A strict-correlation bound on the ground state of four electrons hopping on 10 sites of a kagome lattice

A finite lattice model has four spin-polarized electrons, at most one per site. Along two unit vectors at 60°, the sites are A (1,0), B (2,0), C (3,0), D (4,0), E (0,1), F (2,1), G (0,2), H (1,2), J (2,2), K (0,3):

   A B C D
  E   F
   G H J
    K

The Coulomb pair energy 120/r is rounded to w = 120, 69, 60, 45, 40, 35, 33 at squared distances r² = 1, 3, 4, 7, 9, 12, 13. A trap 36r² around F gives the rounded site energies v = A 108, B 36, C 36, D 108, E 144, F 0, G 108, H 36, J 36, K 144. With n_i counting the particles on site i, the Hamiltonian is Ĥ = T + Σ v_i n_i + W, where W is the total repulsion and T hops with amplitude −t = −20 along the bonds AB, AE, BC, BF, CD, CF, EG, FH, FJ, GH, GK, HJ, HK. E₀ is its lowest eigenvalue.

Bounds are rounded outwards (lower ones down, upper ones up). Gaps come from the printed numbers.

The pair energies are
    B   C   D   E   F   G   H   J   K
A 120  60  40 120  69  69  60  45  45
B     120  60  69 120  60  69  60  45
C         120  45 120  45  60  69  40
D              33  69  35  45  60  33
E                  60 120  69  45  60
F                      69 120 120  60
G                         120  60 120
H                             120 120
J                                  69

Upper bounds. Without hopping, the best configuration (list of occupied sites) is BDGJ, with repulsion 60 + 60 + 60 + 35 + 60 + 60 = 335 and site energy 288, so E₀ ≤ 623. A trial vector from diagonalizing 210 states gives E₀ ≤ 534.60, with ⟨n⟩ = A 0.35, B 0.57, C 0.49, D 0.51, E 0.10, F 0.22, G 0.47, H 0.34, J 0.76, K 0.20 (rounding makes them total 4.01). Gaps are relative to the 88.40 that hopping gains.

Lower bounds. For any potential u, Ĥ = (T + Σ (v_i + u_i) n_i) + (W − Σ u_i n_i). The first part describes free fermions, and is at least the sum of its lowest filled levels, which are rounded down here. The second is classical, and is at least its minimum over the 210 configurations.
1. Take u = 0. The filled levels sum to −34.01 + 11.51 + 42.73 + 48.96 = 69.19. The classical minimum is 292, at ADJK. So E₀ ≥ 361.19 (gap 196%).
2. Take u = −v, which leaves bare hopping. The filled levels sum to −58.85 − 39.50 − 28.29 − 13.56 = −140.20. The classical minimum is 335 + 288 = 623, at BDGJ. So E₀ ≥ 482.80 (gap 59%).
3. Take the mean field of the trial occupations, Σ_{j≠i} w_ij ⟨n_j⟩, rounded and shifted: u = (32, 62, 74, 0, 50, 160, 27, 109, 19, 38). The filled levels sum to 43.94 + 68.90 + 98.68 + 107.85 = 319.37. The classical minimum is 385 − 322 = 63, at CEFK. So E₀ ≥ 382.37 (gap 172%).
4. Maximize over u, which is Kohn–Sham theory with the strictly correlated functional, and round: u = (11, 76, 78, 0, 2, 125, 21, 87, 58, 0). The filled levels sum to 58.32 + 79.21 + 95.06 + 100.43 = 333.02. The classical minimum is 394 − 214 = 180, at ACFK (tied with ACGJ, ACHJ, ADFH, ADFK, BDEH, BDGJ and CEFK). So E₀ ≥ 513.02 (gap 24%).

Before u is rounded, mixtures of the free ground states and of the classical minima share one density, A 0.41, B 0.49, C 0.43, D 0.57, E 0.15, F 0.27, G 0.44, H 0.37, J 0.68, K 0.19 (uncertified). The determinant of the filled levels is itself a trial state, with energy at most 542.9. The gap of 21.58 has two sources: the trial vector lies 5.65 above step 4's sum of levels and 15.93 above its classical minimum. Eight of the vector's likeliest configurations are
configuration | repulsion W | Σu | W − Σu above its minimum | probability
BDGJ | 60 + 60 + 60 + 35 + 60 + 60 = 335 | 155 | 0 | 0.123
BCGJ | 120 + 60 + 60 + 45 + 69 + 60 = 414 | 233 | 1 | 0.092
ACGJ | 60 + 69 + 45 + 45 + 69 + 60 = 348 | 168 | 0 | 0.070
BDHJ | 60 + 69 + 60 + 45 + 60 + 120 = 414 | 221 | 13 | 0.060
ACHJ | 60 + 60 + 45 + 60 + 69 + 120 = 414 | 234 | 0 | 0.056
BCHJ | 120 + 69 + 60 + 60 + 69 + 120 = 498 | 299 | 19 | 0.044
BDJK | 60 + 60 + 45 + 60 + 33 + 69 = 327 | 134 | 13 | 0.041
ACJK | 60 + 45 + 45 + 69 + 40 + 69 = 328 | 147 | 1 | 0.036

Changing the hopping, with u optimized anew and each gap relative to that hopping's gain:
t | E₀ ≥, with u = 0 | E₀ ≥, best u | E₀ ≤ | gap
2 | 397.8 | 618.02 | 621.16 | 171%
8 | 389.4 | 587.73 | 600.34 | 56%
20 | 361.1 | 513.02 | 534.60 | 24%
80 | 9.6 | 101.76 | 132.60 | 6.3%
200 | −817.7 | −735.44 | −703.03 | 2.4%